Exactly solvable pieces for the SU(3) Heisenberg model on a modulated triangular lattice, J = (1, 1, 1/3, 3/4)

SU(3) spins, each with three colours, sit on an infinite triangular lattice with a periodic pattern of couplings. Its 2D cell has two sites (A, B), and B(0,1) is B shifted by (0,1) cells. Each cell's six bonds form four symmetry classes:
class 1, J₁ = 1: A–B, A–B(0,1) (making chains)
class 2, J₂ = 1: B–B(0,1) (making chains)
class 3, J₃ = 1/3: A–B(−1,0), A–B(−1,1) (making chains)
class 4, J₄ = 3/4: A–A(0,1) (making chains)
H = Σ J Pᵢⱼ counts each bond once, and Pᵢⱼ swaps two sites' colours. Bound the ground-state energy per site, e.

Decimal bounds are rounded outwards (lower ones down, upper ones up). Gaps and percentages come from the printed numbers.

Let pₖ be the mean of ⟨P⟩ over class k. The classes have 1, 1/2, 1 and 1/2 bonds per site, so e = p₁ + (1/2)p₂ + (1/3)p₃ + (3/8)p₄. An operator inequality on a small piece, averaged over its symmetry copies, constrains p₁, p₂, p₃ and p₄ in any state. Minimizing e under such constraints gives a lower bound. A piece's sites are numbered as listed. The sum C of all swaps within a set equals Σ (column − row) over the boxes of its Young diagram, which has at most three rows, and subsets' diagrams combine by the Littlewood–Richardson rule. Diagrams are given by row lengths, in the order of the C terms.

Single bonds allow −1 ≤ p₁, p₂, p₃, p₄ ≤ 1, so e ≥ −53/24, with the optimum p = (−1, −1, −1, −1).

Stars.
(a) On the four-arm star {A, B, A(0,1), A(0,−1), B(0,1)}, P₁₂+P₁₃+P₁₄+P₁₅ = C(1…5) − C(2…5) has minimum −2, at [2,2,1] [2,2] (C = −2, 0) and [3,1,1] [3,1] (C = 0, 2), and next −1, at [4,1] [4] (C = 5, 6). Its bonds 1–2, 1–5 (class 1) and 1–3, 1–4 (class 4) give 2p₁ + 2p₄ ≥ −2, which the last optimum's −4 violates.
(b) The four-arm star {A, B, B(−1,0), B(0,1), B(−1,1)} has the levels of (a). Its bonds 1–2, 1–4 (class 1) and 1–3, 1–5 (class 3) give 2p₁ + 2p₃ ≥ −2, which the last optimum's −4 violates.
(c) The four-arm star {B, A, A(0,−1), B(0,1), B(0,−1)} has the levels of (a). Its bonds 1–2, 1–3 (class 1) and 1–4, 1–5 (class 2) give 2p₁ + 2p₂ ≥ −2, which the last optimum's −4 violates.
(d) On the six-arm star {A, B, A(0,1), A(0,−1), B(−1,0), B(0,1), B(−1,1)}, P₁₂+P₁₃+P₁₄+P₁₅+P₁₆+P₁₇ = C(1…7) − C(2…7) has minimum −2, at [3,3,1] [3,3] (C = 1, 3), [4,2,1] [4,2] (C = 3, 5) and [5,1,1] [5,1] (C = 7, 9), and next −1. Its bonds 1–2, 1–6 (class 1), 1–5, 1–7 (class 3) and 1–3, 1–4 (class 4) give 2p₁ + 2p₃ + 2p₄ ≥ −2, which the last optimum's −6 violates.
By (a), (b), (c) and (d), e = (1/12)(2p₁ + 2p₄) + (1/16)(2p₁ + 2p₃) + (1/4)(2p₁ + 2p₂) + (5/48)(2p₁ + 2p₃ + 2p₄) ≥ −1/6 − 1/8 − 1/2 − 5/24 = −1, now at p = (−1, 0, 0, 0).

Simplices gain nothing, as p = (−1, 0, 0, 0) still satisfies all 4 inequalities kept for these pieces, which aren't listed here.

Complete multipartite pieces gain nothing, as p = (−1, 0, 0, 0) still satisfies all 3 inequalities kept for these pieces, which aren't listed here.

Pieces with weighted inner bonds.
(e) On the triangle {A, B, B(0,1)}, 2(P₁₂+P₁₃) − P₂₃ = 2C(1…3) − 3C(2,3) has minimum −3, at [1³] [1,1] (C = −3, −1) and [2,1] [2] (C = 0, 1), and next 3, for example at [2,1] [1,1] (C = 0, −1). Its bonds 1–2, 1–3 (class 1) and 2–3 (class 2), counted with their weights, give 4p₁ − p₂ ≥ −3, which the last optimum's −4 violates.
By (a), (c), (d) and (e), e = (1/48)(2p₁ + 2p₄) + (21/80)(2p₁ + 2p₂) + (1/6)(2p₁ + 2p₃ + 2p₄) + (1/40)(4p₁ − p₂) ≥ −1/24 − 21/40 − 1/3 − 3/40 = −39/40, now at p = (−4/5, −1/5, 0, −1/5).

Trial states give upper bounds.
A group of n sites, antisymmetrized in n colours, has P = −1 inside. Between groups of n and m sites with s colours in common, ⟨P⟩ = s/(nm).
Colour {A, A(0,1), B(0,1)} with 1,2,3 and {B, A(0,−1), B(0,−1)} with 1,2,3, and repeat by (1,1) and (1,−2). Then p₁ = (4 × (−1) + 2 × 1/3)/6 = −5/9, p₂ = (−1 + 2 × 1/3)/3 = −1/9, p₃ = 1/3 and p₄ = (−1 + 2 × 1/3)/3 = −1/9, so e ≤ −13/24 < −0.5416.
Random colours have e = 53/72, and the trial state gains 23/18 on that.

Each row keeps the pieces above it, except in the last column. Gaps run from the exact fractions above to the −13/24 of the trial state, relative to that gain.
pieces added | inequalities kept for these pieces (the strongest for each left side) | e ≥ | gap | e ≥ from these and single bonds
single bonds | 8 | −2.2084 | 130% | −2.2084
stars | 27 | −1.0000 | 36% | −1.0000
simplices | 4 | −1.0000 | 36% | −2.2084
complete multipartite pieces | 3 | −1.0000 | 36% | −1.1667
pieces with weighted inner bonds | 106 | −0.9750 | 34% | −1.1417
The last column also rests on:
  2p₁ + p₂ + p₄ ≥ −2, from equal weights on the square {A, B, A(0,−1), B(0,1)} (opposite corners first)
  2p₁ + 2p₃ ≥ −2, from equal weights on the square {A, A(1,0), B, B(0,1)} (opposite corners first)
  p₂ + 2p₃ + p₄ ≥ −2, from equal weights on the square {A, B(−1,0), A(0,−1), B(−1,1)} (opposite corners first)
  5p₁ + p₂ + 3p₄ ≥ −5, from weights 3 (2–3, 2–4) and 1 (1–2, 1–3, 1–4) on the braced square {B, A, A(0,−1), B(0,1)}
  p₂ + 5p₃ + 3p₄ ≥ −5, from weights 3 (2–3, 2–4) and 1 (1–2, 1–3, 1–4) on the braced square {B, A(1,0), B(0,1), A(1,−1)}
  4p₁ + 2p₂ + p₃ + p₄ ≥ −4, from weights 2 (3–4, 3–5) and 1 (1–2, 1–3, 1–4, 1–5) on the 5-site piece {A, B(−1,0), B(0,1), B, A(0,1)}
  for complete multipartite pieces, e = (1/8)p₂ + (17/48)(2p₁ + p₂ + p₄) + (7/48)(2p₁ + 2p₃) + (1/48)(p₂ + 2p₃ + p₄) ≥ −1/8 − 17/24 − 7/24 − 1/24 = −7/6
  for pieces with weighted inner bonds, e = (1/24)p₄ + (1/75)(5p₁ + p₂ + 3p₄) + (1/50)(p₂ + 5p₃ + 3p₄) + (7/30)(4p₁ + 2p₂ + p₃ + p₄) ≥ −1/24 − 1/15 − 1/10 − 14/15 = −137/120
Of the inequalities kept in all rows together, 129 aren't printed above, as no bound in the table needs them.

So −0.9750 ≤ e ≤ −0.5416. The trial state leaves slack 2/3 in (a), 2/3 in (c), 4/3 in (d) and 8/9 in (e). Multiplied by 1/48, 21/80, 1/6 and 1/40, that is 3.2%, 40.4%, 51.3% and 5.1% of the gap of 13/30. With e ≤ −13/24, single bonds and the lettered inequalities force −0.800 ≤ p₁ ≤ 0.500; p₂ ≤ 0.461.

With unweighted pieces alone, the bound depends on the number of colours as follows:
colours | inequalities that decide | e ≥
2 | 2p₂ ≥ −1 (two-arm star); p₂ + 2p₃ ≥ 0 (triangle); 2p₁ + p₄ ≥ 0 (triangle); 2p₁ + p₂ ≥ 0 (triangle) | −5/48
3 | 2p₁ + 2p₄ ≥ −2 (four-arm star); 2p₁ + 2p₃ ≥ −2 (four-arm star); 2p₁ + 2p₂ ≥ −2 (four-arm star); 2p₁ + 2p₃ + 2p₄ ≥ −2 (six-arm star) | −1
4 | p₁ ≥ −1 (bond); 2p₁ + 2p₄ ≥ −3 (four-arm star); 2p₁ + 2p₂ ≥ −3 (four-arm star); 2p₁ + 2p₃ + 2p₄ ≥ −3 (six-arm star) | −23/16
5 | p₁ ≥ −1 (bond); p₂ ≥ −1 (bond); p₄ ≥ −1 (bond); 2p₁ + 2p₃ + 2p₄ ≥ −4 (six-arm star) | −15/8
6 | p₁ ≥ −1 (bond); p₂ ≥ −1 (bond); p₄ ≥ −1 (bond); 2p₁ + 2p₃ + 2p₄ ≥ −5 (six-arm star) | −49/24
8 | p₁ ≥ −1 (bond); p₂ ≥ −1 (bond); p₃ ≥ −1 (bond); p₄ ≥ −1 (bond) | −53/24